A particle in a polyiamond of 26 triangles

·· ·· ·· ▲A ▼B ▲C ▼D ▲E ··
·· ·· ▲F ▼G ▲H ▼I ▲J ▼K ▲L
·· ▲M ▼N ▲O ▼P ▲Q ▼R ▲S ▼T
▲U ▼V ▲W ▼X ▲Y ▼Z ·· ·· ··

These equilateral triangles of side 1 are joined along their common edges. Bound the lowest eigenvalue λ₁ of the continuum −∇² with hard walls. Then enclose the next levels.

Bounds are rounded outwards (lower ones down, upper ones up), and the tabulated levels μ are rounded down. Gaps and ratios come from the printed bounds.

The area is 13√3/2, so Faber–Krahn gives λ₁ ≥ 1.613. Along the three lattice directions, chord lengths ℓ are at most (4, 4, 3) in F, G, H, I, J, K, N, O, P, Q and R; (4, 3, 3) in A, B, C, D, E, X, Y and Z; (4, 4, 2) in M. Each chord costs at least π²/ℓ², |∇ψ|² is 2/3 of the three squared derivatives' sum, and no triangle, listed or not, has a smaller Σ1/ℓ² than the first, so λ₁ ≥ (2π²/3)(1/16 + 1/16 + 1/9) ≥ 1.553.

Crouzeix–Raviart functions are linear on each triangle and match only at edge midpoints. Their lowest level μ obeys μu = 16u − 4s, where s sums u over the other edges of an edge's two triangles. By Collatz–Wielandt, the largest s/u for any positive u on the 32 inner edges bounds μ from below:

edge | u | s | s/u ≤
AB | 22 | 41 + 37 = 78 | 3.546
AG | 41 | 22 + 45 + 79 = 146 | 3.561
BC | 37 | 22 + 36 + 71 = 129 | 3.487
CD | 36 | 37 + 71 + 20 = 128 | 3.556
CI | 71 | 37 + 36 + 94 + 86 = 253 | 3.564
DE | 20 | 36 + 33 = 69 | 3.450
EK | 33 | 20 + 64 + 32 = 116 | 3.516
FG | 45 | 41 + 40 + 79 = 160 | 3.556
FN | 40 | 45 + 34 + 63 = 142 | 3.550
GH | 79 | 41 + 45 + 94 + 98 = 278 | 3.519
HI | 94 | 71 + 79 + 98 + 86 = 334 | 3.554
HP | 98 | 79 + 94 + 87 + 88 = 348 | 3.552
IJ | 86 | 71 + 94 + 64 + 77 = 306 | 3.559
JK | 64 | 33 + 86 + 77 + 32 = 228 | 3.563
JR | 77 | 86 + 64 + 75 + 48 = 273 | 3.546
KL | 32 | 33 + 64 + 15 = 112 | 3.500
LT | 15 | 32 + 18 = 50 | 3.334
MN | 34 | 40 + 18 + 63 = 121 | 3.559
MV | 18 | 34 + 10 + 17 = 61 | 3.389
NO | 63 | 40 + 34 + 87 + 61 = 222 | 3.524
OP | 87 | 98 + 63 + 61 + 88 = 310 | 3.564
OX | 61 | 63 + 87 + 32 + 34 = 216 | 3.541
PQ | 88 | 98 + 87 + 75 + 53 = 313 | 3.557
QR | 75 | 77 + 88 + 53 + 48 = 266 | 3.547
QZ | 53 | 88 + 75 + 25 = 188 | 3.548
RS | 48 | 77 + 75 + 18 = 170 | 3.542
ST | 18 | 15 + 48 = 63 | 3.500
UV | 10 | 18 + 17 = 35 | 3.500
VW | 17 | 18 + 10 + 32 = 60 | 3.530
WX | 32 | 61 + 17 + 34 = 112 | 3.500
XY | 34 | 61 + 32 + 25 = 118 | 3.471
YZ | 25 | 53 + 34 = 87 | 3.480

So μ ≥ 16 − 4×253/71 = 124/71, from CI. Liu's bound 1/λ₁ ≤ 1/μ + (0.1893h)² allows for what such functions miss on triangles of side h. With h = 1 it gives λ₁ ≥ 1.643. From above, take a continuous piecewise linear ψ with these values on the lattice with h = 1/2, where dots lie on the wall:

                 ·   ·   ·   ·   ·
               ·   6   8   8   5   ·
             ·   9  14  15  12   7   ·
           ·   9  16  19  18  13   6   ·
         ·   8  16  20  19  15   9   4   ·
       ·   6  13  17  17  13   8   4   ·
     ·   4   9  12  13   9   ·   ·   ·
   ·   1   4   6   7   6   ·
 ·   ·   ·   ·   ·   ·   ·

With Σψ² = 5175 and Σψψ′ = 13680 over neighbouring pairs, λ₁ ≤ 32(15525 − 13680)/(15525 + 13680) ≤ 2.022. On finer meshes, the same two methods give:

h | edges | μ | lower | upper | gap/upper | time
1/2 | 142 | 1.8957 | 1.864 | 2.012 | 7.4% | 10 ms
1/4 | 596 | 1.9214 | 1.913 | 1.956 | 2.2% | 20 ms
1/8 | 2440 | 1.9296 | 1.927 | 1.940 | 0.67% | 60 ms
1/16 | 9872 | 1.93227 | 1.9317 | 1.9354 | 0.19% | 0.8 s (also bounding λ₂ to λ₉)

The finest mesh also proves λ₂ ≥ ρ = 3.81. For a normalized trial state u of energy Λ < ρ and a field σ with div σ = −Λu, let η² = ∫|σ − ∇u|². Lehmann–Goerisch gives 1/λ₁ ≤ 1/Λ + ρη²/(Λ²(ρ − Λ)).

degree | triangles | η² | lower | upper Λ | gap/upper | time
2 | 104 | 0.00453 | 1.9278 | 1.93706 | 0.48% | 10 ms
4 | 104 | 0.00071 | 1.9325 | 1.9340 | 0.078% | 20 ms
2 | 140, graded | 0.00104 | 1.9324 | 1.9346 | 0.11% | 20 ms
4 | 176, graded | 4.0×10⁻⁶ | 1.9335179 | 1.9335261 | 0.00042% | 40 ms

With λ₆ ≥ 9.98 and five trial states of degree 4, the matrix form of the same bound gives:

level | Liu, h = 1/16 | lower | upper | upper over λ₁'s
2 | 3.815 | 3.81857 | 3.81859 | 1.97
3 | 5.553 | 5.56248 | 5.56253 | 2.88
4 | 6.717 | 6.72901 | 6.72905 | 3.48
5 | 8.253 | 8.26843 | 8.26848 | 4.28